He₂³⁺ at a bond length of 8, lowest πg state: a short moment bootstrap, with its complete proof

An electron moves around two fixed nuclei on the z axis: A, of charge 2, at z = −4, and B, of charge 2, at z = 4. Its distances are a from A and b from B. E is the lowest level with angular momentum 1 about the z axis that is odd in z. In atomic units, without the constant Coulomb energy between A and B,
  H = −∇²/2 + V, with V = −2/a − 2/b.
A large variational calculation gives a computed E, which guides the searches but is not used in the proofs. The task is to bound E from both sides without a basis set, by a proof that can be checked by hand.

Use the prolate spheroidal coordinates λ = (a + b)/8 and μ = (a − b)/8, and let p = λ² − μ², so that λ ≥ 1, −1 ≤ μ ≤ 1 and V = −λ/p. The lowest state is unique and has no nodes beyond those that its symmetry forces, so it is χ times a function of λ and μ that is even in μ, where χ = (x + iy)z. As ∇²χ = 0, ∇²(χf) = χΔf, where Δf = ∇²f + 2∇χ·∇f/χ. Then
  |∇λ|² = (λ² − 1)/(16p), |∇μ|² = (1 − μ²)/(16p), ∇λ·∇μ = 0, Δλ = 3λ/(8p) − 1/(8λp), Δμ = 1/(8μp) − 3μ/(8p).

Let ψ be the lowest state, ⟨X⟩ the mean of X with weight |ψ|², and g = ∇ ln(ψ/χ). For any function f, ⟨f(H − E)⟩ = 0, which after integrating by parts reads
  ⟨f|g|²/2 + f(V − E) − Δf/4⟩ = 0.
For any vector field Y, integrating by parts gives
  ⟨Y·g + div Y/2⟩ = 0,
where div includes the weight |χ|², so that div(h∇v) = ∇h·∇v + hΔv. Here Y and ∇f must stay bounded near the charges, have no jumps, and grow at most like a power, so that no boundary term is left. The bootstrap keeps a few of these identities, forgets that they come from a wave function, and allows any probability distribution of the configuration and of g that satisfies them. The bound is the lowest energy of any allowed distribution. An identity that this distribution already satisfies can't improve it alone. One that it violates may not either, if other distributions tie with it. To prove a bound, add the identities with multipliers, so that f and Y become sums. Completing the square in g gives
  ⟨f(V − E) − Δf/4 + div Y/2 − |Y|²/(2f)⟩ ≤ 0, provided that f ≥ 0.
So if the function in these brackets is nowhere negative with E₀ in place of E, then (E − E₀)⟨f⟩ ≥ 0, and E ≥ E₀. “Proved” means that this was verified rigorously for all configurations by Bernstein subdivision. Proved bounds are rounded outwards, the window comes from the printed bounds, and its percentage is rounded up. Limits are for ε → 0⁺, and a vanishing probability can still add to a mean that is large there. The distributions are rounded, so they meet even the kept identities only to within about 3% of their terms.

Each round scans a list of 12 simple identities for single additions, taking each f with its matching Y. It also looks for groups, by adding all the identities up to some degree and, if they gain, dropping the least useful in turn. It sets aside additions that gain too little, are numerically doubtful, or would make more than 8 identities in all. Of the rest it keeps the one with the largest estimate of ln(old gap/new gap)/(n + 1), even if another has a better bound. Here n is the number of identities added, and the gap is to the computed E. Any other additions shown are picked afterwards, and only if their bounds are worse and don't nearly tie. The tests on the distributions also come afterwards, and play no part in the choice.

Start with (1) and (2):
  (1) f = 1: ⟨|g|²⟩/2 − ⟨λ/p⟩ − E = 0.
  (2) Y = ∇λ: ⟨∇λ·g⟩ + 3⟨λ/p⟩/16 − ⟨1/(λp)⟩/16 = 0.
With f = 1 and Y = 8∇λ, E ≥ −2 is proved.
The allowed distribution with the lowest energy is about this one (computed), which no wave function has:
  probability 1 at λ = 1/ε + 1, μ = 0 (far away, in the midplane), with g = −8∇λ
  probability 8ε at λ = 1 + ε, μ = 1 (at B), with g = −8∇λ

Round 1. Some of the candidate identities, tested on this distribution with E = −2:
  (3) f = λ²: ⟨λ²|g|²⟩/2 + 3⟨1/p⟩/32 − 7⟨λ²/p⟩/32 − ⟨λ³/p⟩ − E⟨λ²⟩ = 0.
    Here the left side tends to +∞.
  (4) Y = λ²∇λ: ⟨λ²∇λ·g⟩ + ⟨λ³/p⟩/4 − ⟨λ/p⟩/8 = 0.
    Here the left side tends to −∞.
  (5) Y = μ∇μ: ⟨μ∇μ·g⟩ + 3⟨1/p⟩/32 − 7⟨μ²/p⟩/32 = 0.
    Here the left side is 0 + 0.375 − 0.875 ≈ −0.500.
  (6) f = λ: ⟨λ|g|²⟩/2 + ⟨1/(λp)⟩/32 − 3⟨λ/p⟩/32 − ⟨λ²/p⟩ − E⟨λ⟩ = 0.
    Here the left side tends to +∞.
  (7) Y = λ∇λ: ⟨λ∇λ·g⟩ + 7⟨λ²/p⟩/32 − 3⟨1/p⟩/32 = 0.
    Here the left side tends to −∞.
Adding identities to those kept so far would give (computed):
  (3) and (4): E ≥ −1.59
  (5): E ≥ −0.81
  (6) and (7): E ≥ −1.59
Keep (5). With f = 1 and Y = 5.08∇λ − 3.3μ∇μ, E ≥ −0.809 is proved.
The allowed distribution with the lowest energy is about this one (computed), which no wave function has:
  probability 0.53 at λ = 11, μ = 1 (on the axis, 40 from B), with g = −5.08∇λ + 3.3∇μ
  probability 0.47 at λ = 1, μ = 0.8 (between A and B, 0.80 from B), with g = −5.08∇λ + 2.64∇μ

Round 2. Some of the candidate identities, tested on this distribution with E = −0.809:
  (6) as above.
    Here the left side is 4.80 + 0.04 − 0.13 − 1.84 + 5.10 ≈ 7.97.
  (3) as above.
    Here the left side is 51.8 + 0.1 − 0.4 − 7.2 + 52.3 ≈ 96.6.
  (4) as above.
    Here the left side is −20.4 + 1.8 − 0.2 ≈ −18.8.
Adding identities to those kept so far would give (computed):
  (6): E ≥ −0.760
  (3) and (4): E ≥ −0.761
Keep (6). With f = 1 + 0.09λ and Y = 5.74∇λ − 3.5μ∇μ, E ≥ −0.7603 is proved.
The allowed distribution with the lowest energy is about this one (computed), which no wave function has:
  probability 0.84 at λ = 1.381, μ = 0.81 (2.3 from B), with g = −5.11∇λ + 2.52∇μ
  probability 0.16 at λ = 1, μ = 0.78 (between A and B, 0.88 from B), with g = −5.27∇λ + 2.5∇μ

Round 3. Some of the candidate identities, tested on this distribution with E = −0.7603:
  (8) Y = λμ∇μ: ⟨λμ∇μ·g⟩ + 3⟨λ/p⟩/32 − 7⟨λμ²/p⟩/32 = 0.
    Here the left side is 0.060 + 0.125 − 0.187 ≈ −0.002.
  (9) f = μ²: ⟨μ²|g|²⟩/2 − 3⟨1/p⟩/32 + 7⟨μ²/p⟩/32 − ⟨λμ²/p⟩ − E⟨μ²⟩ = 0.
    Here the left side is 0.375 − 0.101 + 0.151 − 0.857 + 0.493 ≈ 0.061.
  (10) Y = μ²∇λ: ⟨μ²∇λ·g⟩ + 3⟨λμ²/p⟩/16 − ⟨μ²/(λp)⟩/16 = 0.
    Here the left side is −0.128 + 0.161 − 0.035 ≈ −0.002.
  (11) Y = λμ²∇λ: ⟨λμ²∇λ·g⟩ + 7⟨λ²μ²/p⟩/32 − 3⟨μ²/p⟩/32 = 0.
    Here the left side is −0.176 + 0.238 − 0.065 ≈ −0.003.
  (7) as above.
    Here the left side is −0.269 + 0.369 − 0.101 ≈ −0.001.
Adding identities to those kept so far would give (computed):
  (8): no gain (meaning under about 1% of what is left to gain)
  (9) and (10): E ≥ −0.7465
  (11): no gain
  (7): no gain
Keep (9) and (10). Leaving one of them out would give, for example (computed):
  (10) alone: no gain
  (9) alone: E ≥ −0.7567
With none left out, the optimum is near f = 1 + 0.111λ + 0.422μ² and Y = (5.9 + 1.99μ²)∇λ − 4.02μ∇μ.
One more round was tried, but did not end in a better proved bound. The best bound proved along the way, by Bernstein subdivision, is E ≥ −0.7467, with f = 1 + 0.11λ + 0.425μ² and Y = (5.894 + 2μ²)∇λ − 4.02μ∇μ.

No short proof is found for E₀ = −0.747 or −0.748, so settle for E₀ = −0.75. Try larger and larger scales for the multipliers, rounding them to whole numbers one at a time and optimizing the rest again. The shortest proof found has f = 20 + 2λ + 8μ² and Y = (116 + 39μ²)∇λ − 79μ∇μ. Then
  Δf = −(1/λ − 12 − 3λ + 28μ²)/(4p)
  div Y = −(232/λ + 237 − 696λ + 78μ²/λ − 553μ² − 234λμ²)/(16p)
  |Y|² = (116 + 39μ²)²(λ² − 1)/(16p) + 6241μ²(1 − μ²)/(16p)
  U = f(V − E₀) − Δf/4 + div Y/2 = −0.03125(230/λ + 261 − 50λ + 78μ²/λ − 480p + 64λ² − 48λp − 609μ² + 22λμ² − 192μ²p)/p
No term of f is negative, so it remains to show that 2fU ≥ |Y|². Multiply by D = 16λ(λ² − μ²), which is positive:
  2DU = −230 − 261λ + 50λ² − 78μ² + 416λ³ + 129λμ² + 48λ⁴ − 70λ²μ² + 192λ³μ² − 192λμ⁴
  D|Y|² = −13456λ + 13456λ³ − 2807λμ² + 9048λ³μ² − 7762λμ⁴ + 1521λ³μ⁴
  N = D(2fU − |Y|²) = −4600 + 7776λ + 478λ² − 3400μ² − 5036λ³ + 3143λμ² + 1792λ⁴ − 742λ²μ² − 624μ⁴ + 96λ⁵ − 2020λ³μ² + 4954λμ⁴ + 768λ⁴μ² − 944λ²μ⁴ + 15λ³μ⁴ − 1536λμ⁶
Using the symmetry, put λ = 1 + v, with 0 ≤ μ ≤ 1 and v ≥ 0. Then
  N = 506 + 1272v − 2251μ² − 2918v² − 1329μ²v + 3092v³ + 3401μ⁴ − 2194μ²v² + 2272v⁴ + 3111μ⁴v + 1052μ²v³ + 96v⁵ − 1536μ⁶ − 899μ⁴v² + 768μ²v⁴ − 1536μ⁶v + 15μ⁴v³
Rounding each coefficient down gives N ≥ Q, where
  Q = 506 + 1270v − 2260μ² − 2920v² − 1330μ²v + 3090v³ + 3400μ⁴ − 2200μ²v² + 2270v⁴ + 3110μ⁴v + 1050μ²v³ + 96v⁵ − 1540μ⁶ − 899μ⁴v² + 768μ²v⁴ − 1540μ⁶v + 15μ⁴v³
    Its terms come closest to cancelling near v = 0.49, μ² = 1, so try simple squares, including some that are small there, and choose among them by linear programming:
    = 10v(1 − 2v)²(80 + 26v + 33μ² + 17μ²v) + 100(μ⁴ − 3v²)² + v(16 + 7μ²)(9μ² − 17v)²/5 + 60(1 − 2μ²)²(1 − μ²)(5 + μ²) + 5(1 − μ⁴)(11v + 13μ⁴ + 83μ⁴v + 4μ⁴v²) + (1 − μ²)⁴(205 + 415v + 18v²) + 1 + 2v² + 26v³/5 + 5μ⁴ + 6μ²v²/5 + 330v⁴ + 4μ⁴v/5 + 27μ²v³/5 + 96v⁵ + 7μ⁴v²/5 + 88μ²v⁴ + 33μ⁶v/5 + 15μ⁴v³ + 72μ⁶v² + 2μ⁸v²
In the final forms, every term is a product of squares and of factors that are nonnegative in the allowed ranges, so N ≥ 0 everywhere, and E ≥ −0.75.

For an upper bound, try ψ = χP exp(−S), with S = αλ and P a polynomial. With the parameters optimized (computed), a constant polynomial gives −0.68389.
For one more term in it, seven candidates are tried. The best, and a few of those that do clearly worse, would give:
  μ⁴: −0.74005
  λ²μ²: −0.73728
  λμ²: −0.73790
  λ²: −0.68391
Keep μ⁴.
The other six are tried for the next term, and are listed in the same way:
  λμ²: −0.74185
  λ²: −0.74006
  μ²: −0.74192
  λ: −0.74005
Keep μ².

Take S = 5λ and P = 2 + 5μ⁴ + 3μ². By the variational principle E ≤ ⟨WP² + |∇P|²/2⟩/⟨P²⟩, where ⟨X⟩ is now the mean of X with weight |χ|² exp(−2S). Here
  W = V + ΔS/2 − |∇S|²/2 = −(10/λ − 25 + 2λ + 25λ²)/(32p)
  P² = 4 + 12μ² + 29μ⁴ + 30μ⁶ + 25μ⁸
  |∇P|²/2 = (9μ² + 51μ⁴ + 40μ⁶ − 100μ⁸)/(8p)
The volume element times |χ|² is proportional to λ²μ²(1 − μ²)(λ² − 1)(λ² − μ²), with μ from 0 to 1 and λ from 1 to ∞. Every integrand is then a polynomial times exp(−kλ), and the integrals Aₙ of λⁿ exp(−kλ) obey Aₙ = A₀ + nAₙ₋₁/k.
With the exact means, ⟨P²⟩ ≈ 19.68396 and ⟨WP² + |∇P|²/2⟩ ≈ −14.60374, which proves E ≤ −0.74191.

Together, −0.75 ≤ E ≤ −0.74191, a window of 0.00809. The continuum for this symmetry starts at 0, so the state is bound, and the window is at most 1.1% of its binding energy.